Closed-form bounds for a C₁₅H₁₃ radical with two hexagons in the Hubbard model

The molecule is C₁₅H₁₃, with the SMILES [CH2]c1ccc(C=Cc2ccccc2)cc1. Its 15 carbons, numbered in that order, have one π orbital each, and the 16 bonds are 1–2–…–13, 14–15, 2–15, 5–14 and 8–13. The Hamiltonian is H = −t Σ hᵢⱼ + U Σ nᵢ↑nᵢ↓, where hᵢⱼ = Σσ (c†ᵢσ cⱼσ + h.c.) hops along a bond. Here t = 1 and U = 3, so energies are in units of t.

We bracket E₀, the lowest energy of this finite lattice model with 15 π electrons, from the bond graph and its spectrum. Working figures are rounded, while bounds come from interval arithmetic.

Bounds are rounded outwards (lower ones down, upper ones up), and working figures to the nearest. Gaps and percentages come from the printed bounds.

The graph is bipartite, with the eight atoms 1, 3, 5, 7, 9, 11, 13 and 15 on one sublattice and seven on the other, so by Lieb's theorem the ground state has spin 1/2. Its adjacency matrix A has one zero eigenvalue, and the others are ±x, where y = x² solves y⁷ − 16y⁶ + 100y⁵ − 313y⁴ + 527y³ − 476y² + 212y − 35 = 0. So x = 2.2361, 2.1010, 1.6180, 1.2593, 1 (twice) and 0.6180. Dropping the repulsion gives E₀ ≥ −2Σx ≥ −19.665.

Langer and Mattis's bound splits H − 11.25 by spin, into two copies of Tσ + 0.75Σsᵢ(nᵢσ − ½), where Tσ is one spin's hopping and sᵢ = 2nᵢ,−σ − 1 = ±1 is conserved. With s the diagonal matrix of those signs, each is at least −½tr√(A² + 0.5625 − 0.75(As + sA)). Changing sign on one sublattice reverses only the last term, so by concavity it can be dropped:
E₀ ≥ 11.25 − tr√(A² + 0.5625) ≈ 11.25 − 2(2.3585 + 2.2309 + 1.7834 + 1.4657 + 2×1.2500 + 0.9718) − 0.75 = −12.1206, and the certified bound is E₀ ≥ −12.121.

Counting closed walks avoids the eigenvalues. From tr A² = 32, Jensen's inequality gives E₀ ≥ 11.25 − 15√(32/15 + 0.5625) ≥ −13.379. The graph has 16 bonds, 20 two-bond paths, 23 three-bond paths, three three-armed stars and two 6-cycles, so tr A⁴ = 2×16 + 4×20 = 112 and tr A⁶ = 2×16 + 12×20 + 6×23 + 12×3 + 12×2 = 470. The Gauss rule with these moments of y = x² has nodes at the roots of 328y² − 1733y + 1248, 0.8602 and 4.4234, with weights 9.6404 and 5.3596. It can only overestimate √(y + 0.5625), whose fourth derivative is negative, so E₀ ≥ −12.217, which recovers 92% of the 1.258 that Jensen lost.

For upper bounds, let the two spins fill the negative levels of −A with opposite staggered potentials ±Δ. At Δ = 0.9, with ω = √(x² + Δ²), each eigenvalue ±x contributes −x²/ω to the hopping energy and Δ/ω to the total staggered moment.

x | eigenvalues | ω | x²/ω | Δ/ω
2.2361 | 2 | 2.4104 | 2.0744 | 0.3734
2.1010 | 2 | 2.2857 | 1.9312 | 0.3938
1.6180 | 2 | 1.8515 | 1.4139 | 0.4861
1.2593 | 2 | 1.5478 | 1.0246 | 0.5815
1.0000 | 4 | 1.3454 | 0.7433 | 0.6689
0.6180 | 2 | 1.0918 | 0.3498 | 0.8243
0.0000 | 1 | 0.9000 | 0.0000 | 1.0000

The hopping energy is −16.5610, and the moment per atom is m = 0.59959. Each atom's double occupancy is (1 − mᵢ²)/4, and uneven moments only lower the total, so this spin-density wave's repulsion is at most 11.25(1 − m²) ≈ 7.2055, and E₀ ≤ −9.355. A self-consistent unrestricted determinant reaches −9.414, with |n↑ − n↓| = 0.82 (1), 0.64 (7), 0.63 (6), 0.60 (3, 15), 0.59 (4, 9, 13, 14), 0.57 (11), 0.56 (10, 12), 0.49 (5), 0.48 (2) and 0.47 (8) on the atoms in brackets.

A product of singlets puts the six-electron ground state on the hexagons {2, 3, 4, 5, 14, 15} and {8, 9, 10, 11, 12, 13} (at most −4.4333 each) and the two-electron one on 6–7 (1.5 − √6.25 = −1.0000), and leaves one electron on atom 1. The other three bonds average to zero, so E₀ ≤ −9.866.

With the product of singlets, −12.121 ≤ E₀ ≤ −9.866, a gap of 23% of that state's binding energy from separate atoms. The ground state is also a trial state at any other U′, with energy E₀ + (U′ − 3)D, where D = Σ⟨nᵢ↑nᵢ↓⟩. Langer and Mattis's bound is −18.008 at U′ = 0.5 and −6.805 at U′ = 8, so (−6.805 + 9.866)/5 ≤ D ≤ (−9.866 + 18.008)/2.5. The mean double occupancy D/15 therefore lies between 0.040 and 0.218.